24 spin-polarized electrons on Haldane's sphere at 2l = 37 with softened Coulomb repulsion

N = 24 spin-polarized electrons share the 38 orbitals of one Landau level on a sphere, a finite shell with l = 37/2. That is the value 2l = (5/3) N − 3 of the Read–Rezayi ν = 3/5 state. With n_m the number of pairs of angular momentum 2l − m (m odd), and Haldane's pseudopotentials V_m as coefficients,
H = 0.2551 n₁ + 0.2135 n₃ + 0.1877 n₅ + 0.1701 n₇ + 0.1573 n₉ + 0.1477 n₁₁ + 0.1401 n₁₃ + 0.134 n₁₅ + 0.1291 n₁₇ + 0.1251 n₁₉ + 0.1218 n₂₁ + 0.1191 n₂₃ + 0.1169 n₂₅ + 0.1151 n₂₇ + 0.1136 n₂₉ + 0.1125 n₃₁ + 0.1118 n₃₃ + 0.1113 n₃₅ + 0.1111 n₃₇.
These are the rounded values for 1/√(r² + 9) (in units of e²/εℓ) in the n = 0 Landau level, with r the chord in magnetic lengths ℓ and radius √(37/2). There is no neutralizing background. Bound the ground-state energy E.

Bounds are rounded outwards (lower ones down, upper ones up), and the certificate's constant down. Gaps come from the printed numbers.

The 19 numbers n_m ≥ 0 sum to 276. Spread evenly over the pair states they give 44.530, the mean energy of all 9.7×10⁹ states. The occupations 11100000111111111111000000011111111100 of the L_z orbitals give E ≤ 44.089. An unrestricted determinant (0.7 s) gives E ≤ 44.028. Gaps to the best upper bound are given as shares of the 0.502 gained below that mean.

Minimizing ⟨H⟩ over mean n_m, under conditions that every state obeys, bounds E from below. The rank-k density multipole has the square G_k = 24 + 2 Σ R_k(m) n_m ≥ 0, where the 6j symbol in R_k(m) = 38(−1)^m{37/2 37/2 37−m; 37/2 37/2 k} makes it a polynomial in x = (37 − m)(38 − m)/721.5 − 1: R₁ = x, R₂ = (1443 x² + 2 x − 481)/960. The 14 holes form h_m = n_m − (5/19) w_m ≥ 0 pairs in a channel of w_m states, so n₁ ≥ 365/19, n₃ ≥ 345/19, n₅ ≥ 325/19 and so on.
With G₁ alone, the minimum 40.521 has n₁₁ ≈ 243.88 and n₁₃ = 546/17, where R₁ ≈ −0.027, −0.168 and G₁ = 0. Dually, with rounded multipliers, every V_m ≥ 0.1491 + 0.0538 R₁, and Σ R_k n_m ≥ −12, so E ≥ 276·0.1491 − 12·0.0538 ≥ 40.506.
With G₁ and G₂ alone, the minimum 42.624 has n₇ ≈ 184.62, n₉ ≈ 23.13 and n₃₇ ≈ 68.25, where R₂ ≈ −0.375, −0.477, 1.000 and G₁ = G₂ = 0. Dually, again with rounded multipliers, every V_m ≥ 0.1581 + 0.0663 R₁ + 0.0192 R₂, so E ≥ 276·0.1581 − 12·0.0855 ≥ 42.609.
With G₁, …, G₃ alone, the minimum 43.561 has n₃ ≈ 21.93, n₅ ≈ 118.94, n₁₉ ≈ 28.95 and n₂₁ ≈ 106.18, where R₃ ≈ −0.288, −0.449, 0.427, 0.333 and G₁ = G₂ = G₃ = 0.
With G₁, …, G₄ alone, the minimum 43.792 has n₃ ≈ 69.87, n₅ ≈ 40.64, n₁₅ ≈ 82.91, n₁₇ ≈ 53.48 and n₃₇ ≈ 29.10, where R₄ ≈ −0.435, −0.241, 0.081, −0.142, 1.000 and G₁ = G₂ = G₃ = G₄ = 0.
Each row gives the bound, and the multipole that its minimum violates most, both from unrounded n_m.
conditions | E ≥ | gap | worst multipole | time
G_k, k ≤ 1 | 40.521 | 699% | G₂ = −249 | <1 ms
G_k, k ≤ 2 | 42.624 | 280% | G₃ = −261 | <1 ms
G_k, k ≤ 3 | 43.561 | 93% | G₄ = −161 | 2 ms
G_k, k ≤ 4 | 43.792 | 47% | G₅ = −149 | 2 ms
G_k, k ≤ 5 | 43.882 | 29% | G₆ = −94 | 3 ms
G_k, k ≤ 6 | 43.892 | 27% | G₁₂ = −70 | 3 ms
G_k, k ≤ 8 | 43.892 | 27% | G₁₂ = −70 | 4 ms
G_k, k ≤ 10 | 43.892 | 27% | G₁₂ = −70 | 6 ms
G_k, k ≤ 12 | 43.896 | 26% | G₁₃ = −64 | 8 ms
G_k, k ≤ 16 | 43.900 | 25% | G₁₇ = −47 | 10 ms
G_k, k ≤ 20 | 43.901 | 25% | G₂₁ = −17 | 30 ms
G_k, k ≤ 28 | 43.902 | 25% | G₃₆ = −1.3 | 60 ms
G_k, k ≤ 37 | 43.902 | 25% | all ≥ 0 | 80 ms
all G_k, holes | 43.914 | 23% | all ≥ 0 | 0.2 s
Onsager's choice, subtracting the potential's own multipole expansion, gives 43.880 (gap 29%).

A rounded certificate for the full linear program subtracts
0.03874 G₁ + 0.01685 G₂ + 0.00653 G₃ + 0.00209 G₄ + 0.00046 G₅ + 0.00003 G₈ + 0.00007 G₁₅ + 0.00005 G₁₆ + 0.00006 G₁₇ + 0.00001 G₁₈ + 0.00002 G₁₉ + 0.00268 h₁ + 0.00004 h₉ + 0.00003 h₁₁ + 0.00001 h₁₉ + 0.00006 h₃₅ + 0.00024 h₃₇
from H, leaving the constant −1.505098 and pair energies ≥ 0.164559. So E ≥ 276·0.164559 − 1.505098 ≥ 43.913. The best trial state's excess of 0.115 over that sits, by unrounded values, in G₂ (30%), G₁ (24%), G₃ (22%), G₄ (11%), h₁ (7%) and G₅ (3%), with the other 3% in smaller terms. The unrounded certificate, which isn't printed, proves the stronger 43.914.

For cubic O, O†O + OO† has no three-body part, so it constrains the n_m too. Its positivity for O = a†a†a† (T1: 51 blocks up to 6×6, 0.2 s) leaves the bound as it is. Adding O = a†a†a (T2: 55 blocks up to 19×19, 0.5 s) gives 43.937 (gap 18%). In all, 43.937 ≤ E ≤ 44.028, with the lower bound from the run with T2, whose own certificate isn't printed.

The mean n_m for m ≤ 19 at each optimum, and the structure factor from all the unrounded n_m (uncertified):
m | x | spread evenly | linear program | + T1, T2 | best trial
1 | 0.85 | 28.66 | 19.21 | 19.48 | 22.19
3 | 0.65 | 27.09 | 26.93 | 32.22 | 28.94
5 | 0.46 | 25.52 | 43.41 | 29.13 | 29.50
7 | 0.29 | 23.95 | 18.53 | 23.79 | 23.85
9 | 0.13 | 22.38 | 15.00 | 20.53 | 19.98
11 | −0.03 | 20.81 | 13.95 | 19.39 | 19.67
13 | −0.17 | 19.24 | 20.81 | 19.34 | 20.21
15 | −0.30 | 17.67 | 31.23 | 19.04 | 19.55
17 | −0.42 | 16.10 | 18.01 | 17.78 | 17.55
19 | −0.53 | 14.53 | 9.74 | 15.68 | 14.99
G_k/24 for k = 1, …, 12, linear program: 0, 0, 0, 0, 0, 1.49, 1.78, 0, 0.02, 0.52, 0.77, 0.36.
+ T1, T2: 0.00, 0.01, 0.04, 0.12, 0.28, 1.05, 0.86, 0.74, 0.67, 0.57, 0.48, 0.41.
Best trial: 0.03, 0.09, 0.16, 0.25, 0.31, 0.86, 0.85, 0.47, 0.50, 0.49, 0.50, 0.47.

Adding ⟨H⟩ ≤ 44.028 and extremizing each quantity proves that every ground state has 19.21 ≤ ⟨n₁⟩ ≤ 27.71, 18.15 ≤ ⟨n₃⟩ ≤ 38.28, 2.33 ≤ ⟨G₆⟩ ≤ 41.57 and G₁ ≤ 2.33. As L(L + 1) = 360.75 G₁, its angular momentum is L ≤ 28, out of a possible 168.